A random-field ferromagnet on the square bilayer, repeating every 24 sites

The infinite square bilayer consists of the integer points (x, y, z) with z = 0 or 1, with metric R² = x² + y² + z². Spins σ = ±1 have H = −Σ J σσ′ − Σ η σ, with bonds on the pairs at R² = 1. The couplings have periods (4,0,0) and (0,3,0). A cell's sites are a (0,0,0), b (1,0,0), c (2,0,0), d (3,0,0), e (0,1,0), f (1,1,0), g (2,1,0), h (3,1,0), i (0,2,0), j (1,2,0), k (2,2,0), l (3,2,0), m (0,0,1), n (1,0,1), o (2,0,1), p (3,0,1), q (0,1,1), r (1,1,1), s (2,1,1), t (3,1,1), u (0,2,1), v (1,2,1), w (2,2,1), x (3,2,1). Two letters name a bond, which may cross into the next cell. Unless listed, J = 1 and η = 0.

Sample 1: η = 1 on s; η = −2 on j; η = 2 on d, q; η = 3 on n, v; η = 4 on r; η = −5 on u.
Sample 2: η = −1 on k; η = −3 on h, j; η = 4 on f; η = 5 on g.
Sample 3: η = 1 on a, v; η = −2 on k; η = 2 on c, r, w; η = −3 on f, s; η = 3 on j; η = 4 on h; η = −5 on e, i; η = 5 on t.
Sample 4: η = −1 on a; η = 1 on g, h; η = −2 on e, s; η = 2 on x; η = −3 on w; η = 3 on c, l; η = −4 on b; η = 4 on r; η = 5 on p.

Bound each sample's ground-state energy per cell, E₀, over all configurations of the infinite lattice.

Per cell, E = −S + 2W, where S is the sum of the strengths |J| and |η|, and W is that sum over the broken (positive) terms. A path of bonds between opposite fields, written [a…b], must break a bond or an end's field. If such paths are weighted so that those through each term add to at most its strength, their total weight is at most W. Those tried here repeat no letter and have at most 6 terms.

Sample 1 has S = 82. Its shortest candidates have 3 terms ([jv], [qu], [uv]), and the best weights give W ≥ 3. Breaking jv, qu, uv in every cell would pay for these, but gives [jbn] no break. Allowing up to 4, 5 terms (12, 65 candidates) gives 5, 7.
The certificate puts weight 1 on [jv], [qu], [uv], [jbn], [qmu], [daiu], [dpxu]. So E₀ ≥ −82 + 2·7 = −68.
Setting σ = +1 on the whole cell breaks j, u (a single letter is a field), so W = 7 and E₀ = −68. The shortest paths proved 43% of W.

Sample 2 has S = 76. Its shortest candidates have 3 terms ([fj], [gh], [gk]), and the best weights give W ≥ 3. Breaking fj, gh, gk in every cell would pay for these, but gives [fbj] no break. Allowing up to 4, 5 terms (11, 27 candidates) gives 6, 7.
The certificate puts weight 1 on [fj], [gk], [gh], [fbj], [feh], [frvj], [gsth]. So E₀ ≥ −76 + 2·7 = −62.
Setting σ = +1 on the whole cell breaks h, j, k, so W = 7 and E₀ = −62. The shortest paths proved 43% of W.

Sample 3 has S = 98. Its shortest candidates have 3 terms ([ae], [ai], [ck], [eh], [fj], [fr], [ij], [jk], [kw], [rs], [st], [sw]), and the best weights give W ≥ 10. Breaking eh, fj, fr, ij, rs, st, sw, a, k in every cell would pay for these, but gives [cgf] no break. Allowing up to 4, 5 terms (45, 184 candidates) gives 15, 16.
The certificate puts weight 1 on [ai], [ck], [eh], [fj], [fr], [ij], [jk], [rs], [sw], [st], [cbf], [eqt], [hli], [iuv], [eadh], [efgh]. So E₀ ≥ −98 + 2·16 = −66.
Setting σ = −1 only on e, i breaks ae, ai, ef, eh, eq, ij, il, iu, f, k, s, so W = 16 and E₀ = −66. The shortest paths proved 63% of W.

Sample 4 has S = 91. Its shortest candidates have 3 terms ([bc], [eh], [gs], [rs], [wx]), and the best weights give W ≥ 5. Breaking bc, eh, gs, rs, wx in every cell would pay for these, but gives [ail] no break. Allowing up to 4, 5 terms (41, 163 candidates) gives 11, 12.
The certificate puts weight 1 on [bc], [eh], [gs], [rs], [wx], [adl], [bfr], [bnr], [ckw], [cow], [eqr], [bjil]. So E₀ ≥ −91 + 2·12 = −67.
Setting σ = +1 on the whole cell breaks a, b, e, s, w, so W = 12 and E₀ = −67. The shortest paths proved 42% of W.

All this took 0.2 s, with the cell's paths already listed.